Certifying the spin gap of a C₁₂H₁₀ non-Kekulé diradical with two squares in the Hubbard model

The molecule is C₁₂H₁₀, with the SMILES [CH2]C=CC1=CC(C2=CC([CH2])=C2)=C1. Its 12 carbons, numbered in that order, have one π orbital each, and the 13 bonds are 1–2–…–10, 4–12, 6–12, 7–11 and 9–11. The Hamiltonian is H = −t Σ hᵢⱼ + U Σ nᵢ↑nᵢ↓, where hᵢⱼ = Σσ (c†ᵢσ cⱼσ + h.c.) hops along a bond. Here t = 1 and U = 2, so energies are in units of t.

For 12 π electrons in this finite lattice model, E(S) is the lowest energy with total spin S. Which spin lies lowest, and by how much?

Bounds are rounded outwards (lower ones down, upper ones up). Gaps and ratios come from the rounded numbers.

The Hückel levels are ±2.425, ±2.044, ±1.449, ±0.859, ±0.324 and 0 (twice), so 12 free electrons leave an open shell, with two in the two orbitals at 0. That level is spanned by |8⟩ − |11⟩ and |5⟩ − |12⟩, which share no atom. Atoms 1, 3, 5, 7, 9 and 12 form one sublattice, against six in the other, so Lieb's theorem gives S = 0, but not the size of the gap. The table has the first four of the seven possible spins.

S | multiplets | free electrons | E(S) ≤ (Lanczos vector)
0 | 226,512 | −14.20 | −9.6282
1 | 382,239 | −14.20 | −9.5982
2 | 196,625 | −13.55 | −9.2129
3 | 44,044 | −11.84 | −8.0362

The trial states suggest Δ = E(1) − E(0) ≈ 0.0300, but a positive lower bound on Δ needs a lower bound on E(1) above −9.6282. We minimize ⟨H⟩ over moments for which ⟨A†B⟩ is a positive semidefinite matrix, and verify the dual solution in interval arithmetic. The sector enters as ⟨A†Z⟩ = 0 for Z = Σnᵢ − 12 and the total Sᶻ − S and S⁺, which annihilate a multiplet's top state. Moments are averaged over particle–hole conjugation and the four permutations of the atoms that preserve H. Rung 0 draws A and B from 1, cᵢσ, nᵢ, nᵢ↑nᵢ↓, cᵢ↑cᵢ↓ and the spins Sᵢ, and each later rung adds a family, all together with adjoints, spin-rotated images and i ↔ j.

rung | added | moments | seconds | E(0) ≥ | E(1) ≥ | Δ ≥ | Δ ≤
0 | – | 223 and 394 | 0.4 | −14.2017 | −14.2017 | −4.5735 | 4.6035
1 | nᵢ↓cᵢ↑ on the 12 atoms | 290 and 533 | 0.6 | −10.4051 | −10.2458 | −0.6176 | 0.8069
2 | Sᶻᵢcⱼ↑ + S⁻ᵢcⱼ↓ on the 13 bonds | 514 and 1013 | 2.0 | −9.9195 | −9.8716 | −0.2434 | 0.3213
3 | Sᶻᵢcₖ↑ + S⁻ᵢcₖ↓ on the 14 pairs i, k two bonds apart | 881 and 1802 | 6.9 | −9.7661 | −9.7420 | −0.1138 | 0.1679
4 | nᵢcⱼ↑ on the 13 bonds | 1339 and 2766 | 24 | −9.7544 | −9.7304 | −0.1022 | 0.1562
5 | c†ⱼ↓cᵢ↑cᵢ↓ on the 13 bonds | 1917 and 3964 | 48 | −9.7257 | −9.6996 | −0.0714 | 0.1275
6 | c†ᵢσ cⱼσ′ and cᵢσ cⱼσ′ on the 13 bonds | 2147 and 4488 | 69 | −9.7249 | −9.6972 | −0.0690 | 0.1267

No rung proves Δ > 0: the last leaves 0.0990 between the bounds on E(1), which is 3.3 times the expected gap. The differences of each rung's two lower bounds, 0.1593, 0.0479, 0.0241, 0.0240, 0.0261 and 0.0277 from rung 1 on, are only estimates. At rung 3, a rotation-invariant mixture with only ⟨S²⟩ ≥ 2 has 881 moments and gives E(1) ≥ −9.7665, a loss of 0.0245. Keeping Sᶻ = 1 but dropping the condition on S⁺ gives −9.7423, a loss of 0.0003.

Some uncertified moments at rung 6, beside the symmetry-averaged trial states', are:

moment | S = 0, optimum | S = 0, trial | S = 1, optimum | S = 1, trial
⟨Sᶻ₁⟩ | 0.000 | 0.000 | 0.033 | 0.015
⟨Sᶻ₂⟩ | 0.000 | 0.000 | −0.009 | −0.007
⟨Sᶻ₃⟩ | 0.000 | 0.000 | 0.031 | 0.019
⟨Sᶻ₄⟩ | 0.000 | 0.000 | −0.020 | −0.024
⟨Sᶻ₅⟩ | 0.000 | 0.000 | 0.251 | 0.264
⟨Sᶻ₆⟩ | 0.000 | 0.000 | −0.022 | −0.032
⟨Sᶻ₇⟩ | 0.000 | 0.000 | −0.028 | −0.036
⟨Sᶻ₈⟩ | 0.000 | 0.000 | 0.248 | 0.265
⟨h₁₂⟩ | 1.522 | 1.567 | 1.517 | 1.568
⟨h₂₃⟩ | 0.986 | 0.940 | 0.990 | 0.941
⟨h₃₄⟩ | 1.289 | 1.339 | 1.280 | 1.340
⟨h₄₅⟩ | 0.813 | 0.784 | 0.819 | 0.787
⟨h₅₆⟩ | 0.960 | 0.988 | 0.959 | 0.996
⟨h₆₇⟩ | 0.949 | 0.901 | 0.937 | 0.867
⟨h₇₈⟩ | 0.983 | 1.007 | 0.983 | 1.016
⟨h₈₉⟩ | 0.771 | 0.744 | 0.776 | 0.747
electrons per orbital at −0.859 | 1.898 | 1.894 | 1.897 | 1.895
electrons per orbital at −0.324 | 1.686 | 1.763 | 1.676 | 1.779
electrons per orbital at 0.000 | 1.000 | 1.000 | 1.000 | 1.000
electrons per orbital at 0.324 | 0.314 | 0.237 | 0.324 | 0.221

For other values of U the first rungs give these lower bounds on Δ.

U | E(0) ≤ | E(1) ≤ | difference | rung 1 | rung 2 | rung 3
1 | −11.685 | −11.675 | 0.010 | −0.244 | −0.102 | −0.040
4 | −6.755 | −6.704 | 0.051 | −1.072 | −0.418 | −0.203
8 | −3.994 | −3.965 | 0.029 | −1.081 | −0.413 | −0.155
16 | −2.126 | −2.114 | 0.012 | −0.711 | −0.264 | −0.066